A ground-state bootstrap for a spin-½ chain with XXX, YYZ, ZYY and ZZ terms

Each site n ∈ ℤ has a spin ½, with Pauli matrices Xₙ, Yₙ, Zₙ, and

H = Σₙ [−XₙXₙ₊₁Xₙ₊₂ − 0.5 (YₙYₙ₊₁Zₙ₊₂ + ZₙYₙ₊₁Yₙ₊₂) + 0.5 ZₙZₙ₊₁].

Without a trial state, bound ⟨XₙXₙ₊₁⟩ and the energy per site, e, in every translation-invariant ground state.

Bounds are rounded outwards (lower ones down, upper ones up). Widths and percentages come from the printed bounds.

A ground state is stationary and no local operator A can lower its energy, so ⟨[H, A]⟩ = 0 and ⟨A†[H, A]⟩ ≥ 0. Here

[H, Xₙ] = 2i(0.5Zₙ₋₁Yₙ + 0.5YₙZₙ₊₁ − 0.5Yₙ₋₂Yₙ₋₁Yₙ + 0.5Zₙ₋₂Yₙ₋₁Zₙ + 0.5Yₙ₋₁ZₙZₙ₊₁ + 0.5Zₙ₋₁ZₙYₙ₊₁ − 0.5YₙYₙ₊₁Yₙ₊₂ + 0.5ZₙYₙ₊₁Zₙ₊₂),
[H, Yₙ] = 2i(−0.5Zₙ₋₁Xₙ − 0.5XₙZₙ₊₁ − Xₙ₋₂Xₙ₋₁Zₙ + 0.5Yₙ₋₂Yₙ₋₁Xₙ − Xₙ₋₁ZₙXₙ₊₁ + 0.5XₙYₙ₊₁Yₙ₊₂ − ZₙXₙ₊₁Xₙ₊₂),
[H, Zₙ] = 2i(Xₙ₋₂Xₙ₋₁Yₙ − 0.5Zₙ₋₂Yₙ₋₁Xₙ + Xₙ₋₁YₙXₙ₊₁ − 0.5Yₙ₋₁XₙZₙ₊₁ − 0.5Zₙ₋₁XₙYₙ₊₁ − 0.5XₙYₙ₊₁Zₙ₊₂ + YₙXₙ₊₁Xₙ₊₂).

A semidefinite program over locally translation-invariant density matrices on four spins gives only ⟨XₙXₙ₊₁⟩ ≥ −1. Each line adds one equation, or the real part of one inequality, rescaled and with its strings translated to the origin. It was picked for its gain and brevity, from up to 12 violated ones tried at that step. Its value at the previous optimum and the program's new bound follow. Any last steps that gained almost nothing are left out.
- A = Y₁ − iZ₁: ⟨8X₁X₂ − 2Z₁Z₂ + 4X₁X₃ + 12X₁X₂X₃ + 3Y₁Y₂Z₃ + 3Z₁Y₂Y₃⟩ ≥ 0 (was −4.00), and now ⟨XₙXₙ₊₁⟩ ≥ −0.892.

Starting afresh from ⟨XₙXₙ₊₁⟩ ≤ 1:
- A = 2Y₁ + iZ₁: ⟨8X₁X₂ + 4Z₁Z₂ + 4X₁X₃ − 15X₁X₂X₃ − 3Y₁Y₂Z₃ − 3Z₁Y₂Y₃⟩ ≤ 0 (was 12.00), and still ⟨XₙXₙ₊₁⟩ ≤ 1.
- A = Z₁Y₂: ⟨X₁ + Z₁X₂ + X₁Z₃ + Z₁X₂Z₃ − 2X₁X₂Y₃Y₄ − Z₁X₂Y₃Y₄ + Z₁Y₂X₃Y₄ + 2Z₁Z₂X₃X₄⟩ = 0 (was 0.87), and now ⟨XₙXₙ₊₁⟩ ≤ 0.982.
- A = Y₁ + iZ₁: ⟨8X₁X₂ + 2Z₁Z₂ + 4X₁X₃ − 12X₁X₂X₃ − 3Y₁Y₂Z₃ − 3Z₁Y₂Y₃⟩ ≤ 0 (was 2.52), and now ⟨XₙXₙ₊₁⟩ ≤ 0.966.
- A = Y₁: ⟨X₁Z₂ + Z₁X₂ + 2X₁X₂Z₃ − X₁Y₂Y₃ + 2X₁Z₂X₃ − Y₁Y₂X₃ + 2Z₁X₂X₃⟩ = 0 (was −0.73), and now ⟨XₙXₙ₊₁⟩ ≤ 0.957.

Starting afresh from e ≤ 1.468:
- A = 2X₁Y₂ + iX₁Z₂: ⟨16X₁X₂ + 10Z₁Z₂ + 8X₁X₃ − 30X₁X₂X₃ − 11Y₁Y₂Z₃ − 17Z₁Y₂Y₃ − 4Z₁Z₂X₃ + 4Y₁Y₂Z₃X₄ + 4Z₁Y₂Y₃X₄⟩ ≤ 0 (was 56.46), and now e ≤ 0.497.
- A = X₁Y₂ − iX₁Z₂: ⟨8X₁X₂ − 4Z₁Z₂ + 4X₁X₃ + 12X₁X₂X₃ + 5Y₁Y₂Z₃ + 5Z₁Y₂Y₃ − 2Z₁Z₂X₃ + 2Y₁Y₂Z₃X₄ + 2Z₁Y₂Y₃X₄⟩ ≥ 0 (was −10.94), and now e ≤ 0.168.
- A = X₁ − 2iY₁Z₂: ⟨10Z₁Z₂ + 4Z₁Z₃ − 16X₁X₂X₃ + 4X₁X₂Z₃ − 15Y₁Y₂Z₃ + 4Z₁X₂X₃ − 7Z₁Y₂Y₃ − 4Y₁Y₂Z₄⟩ ≤ −4 (was 12.25), and now e ≤ 0.076.

The state may be averaged over complex conjugation and over the Pauli strings that commute with H, which settles many equations. With the remaining ones that fit the window (for single strings A within it), and the inequalities of all A on k adjacent spins, the bounds are as follows. Widths are those of e, relative to the estimate |e| ≈ 1.21309 from the trial state below.

spins | k | equations | ⟨XₙXₙ₊₁⟩ | e | width / |e| | time
3 | 1 | 1 | −1 to 1 | −1.631 to 0.001 | 135% | 0.04 s
4 | 2 | 5 | −0.847 to 0.931 | −1.372 to −0.132 | 102% | 0.1 s
5 | 3 | 22 | −0.587 to 0.876 | −1.2509 to −0.452 | 66% | 2 s
6 | 3 | 92 | −0.548 to 0.865 | −1.2508 to −0.454 | 66% | 27 s

A matrix-product state of bond dimension 32 has ⟨XₙXₙ₊₁⟩ = 0.8575 and proves e ≤ −1.21309. On five spins:

conditions | ⟨XₙXₙ₊₁⟩
equations only | −1 to 1
equations, k = 1 | −0.818 to 0.903
equations, k = 2 | −0.780 to 0.886
equations, k = 3 | −0.587 to 0.876
e ≤ −1.21309 only | −0.481 to 0.901
equations, k = 3, e ≤ −1.21309 | −0.429 to 0.868

On five spins positivity alone gives e ≥ −1.2561, and commutators raise that to −1.2509, closing about 12% of its gap to −1.21309. Without a trial state, the best bounds are −0.548 ≤ ⟨XₙXₙ₊₁⟩ ≤ 0.865 and −1.2508 ≤ e ≤ −0.454. They come from the first table's row for six spins. The programs' certificates are not printed.